Bazley against Temple for masses 1.2, 1 and 20 and charges −1, −1 and 4

In the 3D continuum (ħ = 1), three particles with masses 1.2, 1 and 20 and charges −1, −1 and 4 have
H = 5p₁²/12 + p₂²/2 + p₃²/40 + 1/r₁₂ − 4/r₁₃ − 4/r₂₃.
E is the bottom of the spectrum at zero total momentum.

Final and intermediate bounds are rounded outwards (lower ones down, upper ones up), with the masses around a fixed centre rounded up. Gaps come from the printed bounds.

1. Bazley's projection. Since p₃² = (p₁ + p₂)² = p₁²/5 − p₂²/4 + (5/4)(0.8p₁ + p₂)², the kinetic energy is at least that of masses 1.19 and 1.02 around a fixed centre. Without 1/r₁₂ the ground state is exp(−4.76r₁₃ − 4.08r₂₃), at −9.52 − 8.16 = −17.68, and the next level is 6.12 higher. That alone gives E ≥ −17.68. The bare ground state has ⟨r₁₂⟩ = 3/9.52 + 3/8.16 − (3·4.76² + 7·4.76·4.08 + 3·4.08²)/(2·8.84³) ≤ 0.4991, so by Cauchy–Schwarz 1/r₁₂ is at least 1/0.4991 times its projector. That lifts this one state and leaves the next level where it is.
E ≥ −17.68 + min(1/0.4991, 6.12) ≥ −15.677. It also shows that H's second level is at least −11.56.

2. Unscreened exponents. For ψ = exp(−4.53r₁₃ − 3.81r₂₃),
Hψ/ψ = −16.68435 + 0.0015/r₁₃ + 0.0005/r₂₃ + 1/r₁₂ − 0.862965·cos θ, with θ the angle at 3.
1/r₁₃ has mean and standard deviation 4.53, and 1/r₂₃ has 3.81; cos θ has mean 0 and variance 1/3. These are independent. Particle 2's cloud has the potential 1/r − (3.81 + 1/r)e^(−7.62r), and ⟨1/r₁₂²⟩ = ∫k dk/((1 + k²/82.0836)(1 + k²/58.0644))².
⟨1/r₁₂⟩ = 4.53·3.81·(4.53² + 3·4.53·3.81 + 3.81²)/8.34³ ≈ 2.582970
⟨1/r₁₂²⟩ = 2·17.2593²·35.037/6.0048² − 8·17.2593⁴·ln(4.53/3.81)/6.0048³ ≈ 11.40340, so Var(1/r₁₂) ≈ 4.7317
⟨1/(r₁₂r₁₃)⟩ = 4.53²·3.81·12.15/8.34² ≈ 13.65732, so their covariance is about 1.9565
⟨1/(r₁₂r₂₃)⟩ = 3.81²·4.53·12.87/8.34² ≈ 12.16731, so their covariance is about 2.3262
⟨cos θ/r₁₂⟩ = 17.2593²/8.34³ ≈ 0.51351
H's mean is −16.68435 + 0.0015·4.53 + 0.0005·3.81 + 2.582970, between −14.093 and −14.092, so E ≤ −14.092. Its variance, about (0.0015·4.53)² + (0.0005·3.81)² + 0.862965²/3 + 4.7317 + 0.003·1.9565 + 0.001·2.3262 − 1.72593·0.51351, is at most 4.102.
Temple's inequality, mean − variance/(second level − mean), gives E ≥ −14.093 − 4.102/(14.092 − 11.56) ≥ −15.714.

3. Screened exponents. For ψ = exp(−4.3r₁₃ − 3.4r₂₃),
Hψ/ψ = −6833/480 − 121/(600r₁₃) − 0.43/r₂₃ + 1/r₁₂ − 0.731·cos θ.
1/r₁₃ has mean and standard deviation 4.3, and 1/r₂₃ has 3.4.
⟨1/r₁₂⟩ = 4.3·3.4·(4.3² + 3·4.3·3.4 + 3.4²)/7.7³ ≈ 2.366892
⟨1/r₁₂²⟩ = 2·14.62²·30.05/6.93² − 8·14.62⁴·ln(4.3/3.4)/6.93³ ≈ 9.587192, so Var(1/r₁₂) ≈ 3.9850
⟨1/(r₁₂r₁₃)⟩ = 4.3²·3.4·11.1/7.7² ≈ 11.76948, so their covariance is about 1.5918
⟨1/(r₁₂r₂₃)⟩ = 3.4²·4.3·12/7.7² ≈ 10.06065, so their covariance is about 2.0132
⟨cos θ/r₁₂⟩ = 14.62²/7.7³ ≈ 0.46819
H's mean is −6833/480 − (121/600)·4.3 − 0.43·3.4 + 2.366892, between −14.198 and −14.197, so E ≤ −14.197. Its variance, about ((121/600)·4.3)² + (0.43·3.4)² + 0.731²/3 + 3.9850 − (121/300)·1.5918 − 0.86·2.0132 − 1.462·0.46819, is at most 3.995.
Temple's inequality gives E ≥ −14.198 − 3.995/(14.197 − 11.56) ≥ −15.713.

4. Retuned exponents, aimed at Temple's bound. For ψ = exp(−4.4r₁₃ − 3.6r₂₃),
Hψ/ψ = −5758/375 − 17/(150r₁₃) − 0.22/r₂₃ + 1/r₁₂ − 0.792·cos θ.
1/r₁₃ has mean and standard deviation 4.4, and 1/r₂₃ has 3.6.
⟨1/r₁₂⟩ = 4.4·3.6·(4.4² + 3·4.4·3.6 + 3.6²)/8³ = 2.47005
⟨1/r₁₂²⟩ = 2·15.84²·32.32/6.4² − 8·15.84⁴·ln(4.4/3.6)/6.4³ ≈ 10.43346, so Var(1/r₁₂) ≈ 4.3323
⟨1/(r₁₂r₁₃)⟩ = 4.4²·3.6·11.6/8² = 12.6324, so their covariance is about 1.7642
⟨1/(r₁₂r₂₃)⟩ = 3.6²·4.4·12.4/8² = 11.0484, so their covariance is about 2.1562
⟨cos θ/r₁₂⟩ = 15.84²/8³ = 0.49005
H's mean is −5758/375 − (17/150)·4.4 − 0.22·3.6 + 2.47005, between −14.176 and −14.175, so E ≤ −14.175. Its variance, about ((17/150)·4.4)² + (0.22·3.6)² + 0.792²/3 + 4.3323 − (17/75)·1.7642 − 0.44·2.1562 − 1.584·0.49005, is at most 3.293.
Temple's inequality gives E ≥ −14.176 − 3.293/(14.175 − 11.56) ≥ −15.436.

Result: −15.436 ≤ E ≤ −14.197. Relative to the trial state's total binding, 14.197, the gaps are 24.5% (no repulsion), 10.4% (Bazley), 10.7% (Temple, unscreened exponents), 10.7% (Temple, screened exponents) and 8.7% (Temple, retuned exponents). A large basis gives −14.241 (uncertified), 1.195 above the lower bound and 0.044 below the upper. By Eckart's inequality, the ground state's weight in exp(−4.3r₁₃ − 3.4r₂₃) is at least (14.197 − 11.56)/(15.436 − 11.56) ≥ 0.68.

Second case. Three particles with masses 1.2, 1 and 20 and charges −3/4, −1 and 4 have
H = 5p₁²/12 + p₂²/2 + p₃²/40 + 3/(4r₁₂) − 3/r₁₃ − 4/r₂₃.

1. Bazley's projection. Dropping p₃²/40 leaves the masses 1.2 and 1 around a fixed centre. Without 3/(4r₁₂) the ground state is exp(−3.6r₁₃ − 4r₂₃), at −5.4 − 8 = −13.4, and the next level is 4.05 higher. That alone gives E ≥ −13.4. The bare ground state has ⟨r₁₂⟩ = 3/7.2 + 3/8 − (3·3.6² + 7·3.6·4 + 3·4²)/(2·7.6³) ≤ 0.5779, so by Cauchy–Schwarz 3/(4r₁₂) is at least (3/4)/0.5779 times its projector.
E ≥ −13.4 + min((3/4)/0.5779, 4.05) ≥ −12.103. It also shows that H's second level is at least −9.35.

2. Unscreened exponents. For ψ = exp(−3.4r₁₃ − 3.81r₂₃),
Hψ/ψ = −15271943/1200000 + 1/(300r₁₃) + 0.0005/r₂₃ + 3/(4r₁₂) − 0.6477·cos θ, with θ the angle at 3.
1/r₁₃ has mean and standard deviation 3.4, and 1/r₂₃ has 3.81; cos θ has mean 0 and variance 1/3. These are independent. Particle 2's cloud has the potential 1/r − (3.81 + 1/r)e^(−7.62r), and ⟨1/r₁₂²⟩ = ∫k dk/((1 + k²/46.24)(1 + k²/58.0644))².
⟨1/r₁₂⟩ = 3.4·3.81·(3.4² + 3·3.4·3.81 + 3.81²)/7.21³ ≈ 2.24439
⟨1/r₁₂²⟩ = 2·12.954²·26.0761/2.9561² − 8·12.954⁴·ln(3.81/3.4)/2.9561³ ≈ 8.60250, so Var(1/r₁₂) ≈ 3.5652
⟨1/(r₁₂r₁₃)⟩ = 3.4²·3.81·11.02/7.21² ≈ 9.33671, so their covariance is about 1.7058
⟨1/(r₁₂r₂₃)⟩ = 3.81²·3.4·10.61/7.21² ≈ 10.0733, so their covariance is about 1.5222
⟨cos θ/r₁₂⟩ = 12.954²/7.21³ ≈ 0.44772
H's mean is −15271943/1200000 + (1/300)·3.4 + 0.0005·3.81 + (3/4)·2.24439, between −11.031 and −11.030, so E ≤ −11.030. Its variance, about ((1/300)·3.4)² + (0.0005·3.81)² + 0.6477²/3 + (9/16)·3.5652 + 0.005·1.7058 + 0.00075·1.5222 − 0.97155·0.44772, is at most 1.721.
Temple's inequality, mean − variance/(second level − mean), gives E ≥ −11.031 − 1.721/(11.030 − 9.35) ≥ −12.056.

3. Screened exponents. For ψ = exp(−3.1r₁₃ − 3.6r₂₃),
Hψ/ψ = −132581/12000 − 157/(600r₁₃) − 0.22/r₂₃ + 3/(4r₁₂) − 0.558·cos θ.
1/r₁₃ has mean and standard deviation 3.1, and 1/r₂₃ has 3.6.
⟨1/r₁₂⟩ = 3.1·3.6·(3.1² + 3·3.1·3.6 + 3.6²)/6.7³ ≈ 2.07977
⟨1/r₁₂²⟩ = 2·11.16²·22.57/3.35² − 8·11.16⁴·ln(3.6/3.1)/3.35³ ≈ 7.39032, so Var(1/r₁₂) ≈ 3.0649
⟨1/(r₁₂r₁₃)⟩ = 3.1²·3.6·10.3/6.7² ≈ 7.93804, so their covariance is about 1.4908
⟨1/(r₁₂r₂₃)⟩ = 3.6²·3.1·9.8/6.7² ≈ 8.77088, so their covariance is about 1.2837
⟨cos θ/r₁₂⟩ = 11.16²/6.7³ ≈ 0.41410
H's mean is −132581/12000 − (157/600)·3.1 − 0.22·3.6 + (3/4)·2.07977, between −11.092 and −11.091, so E ≤ −11.091. Its variance, about ((157/600)·3.1)² + (0.22·3.6)² + 0.558²/3 + (9/16)·3.0649 − 0.3925·1.4908 − 0.33·1.2837 − 0.837·0.41410, is at most 1.758.
Temple's inequality gives E ≥ −11.092 − 1.758/(11.091 − 9.35) ≥ −12.102.

4. Retuned exponents, aimed at Temple's bound. For ψ = exp(−3.25r₁₃ − 3.73r₂₃),
Hψ/ψ = −3590813/300000 − 31/(240r₁₃) − 0.0835/r₂₃ + 3/(4r₁₂) − 0.606125·cos θ.
1/r₁₃ has mean and standard deviation 3.25, and 1/r₂₃ has 3.73.
⟨1/r₁₂⟩ = 3.25·3.73·(3.25² + 3·3.25·3.73 + 3.73²)/6.98³ ≈ 2.16888
⟨1/r₁₂²⟩ = 2·12.1225²·24.4754/3.3504² − 8·12.1225⁴·ln(3.73/3.25)/3.3504³ ≈ 8.03584, so Var(1/r₁₂) ≈ 3.3318
⟨1/(r₁₂r₁₃)⟩ = 3.25²·3.73·10.71/6.98² ≈ 8.66072, so their covariance is about 1.6119
⟨1/(r₁₂r₂₃)⟩ = 3.73²·3.25·10.23/6.98² ≈ 9.49436, so their covariance is about 1.4044
⟨cos θ/r₁₂⟩ = 12.1225²/6.98³ ≈ 0.43213
H's mean is −3590813/300000 − (31/240)·3.25 − 0.0835·3.73 + (3/4)·2.16888, between −11.074 and −11.073, so E ≤ −11.073. Its variance, about ((31/240)·3.25)² + (0.0835·3.73)² + 0.606125²/3 + (9/16)·3.3318 − 0.19375·1.6119 − 0.12525·1.4044 − 0.9091875·0.43213, is at most 1.389.
Temple's inequality gives E ≥ −11.074 − 1.389/(11.073 − 9.35) ≥ −11.881.

Result: −11.881 ≤ E ≤ −11.091. Relative to the trial state's total binding, 11.091, the gaps are 20.8% (no repulsion), 9.1% (Bazley), 8.7% (Temple, unscreened exponents), 9.1% (Temple, screened exponents) and 7.1% (Temple, retuned exponents). A large basis gives −11.116 (uncertified). By Eckart's inequality, the ground state's weight in exp(−3.1r₁₃ − 3.6r₂₃) is at least (11.091 − 9.35)/(11.881 − 9.35) ≥ 0.68.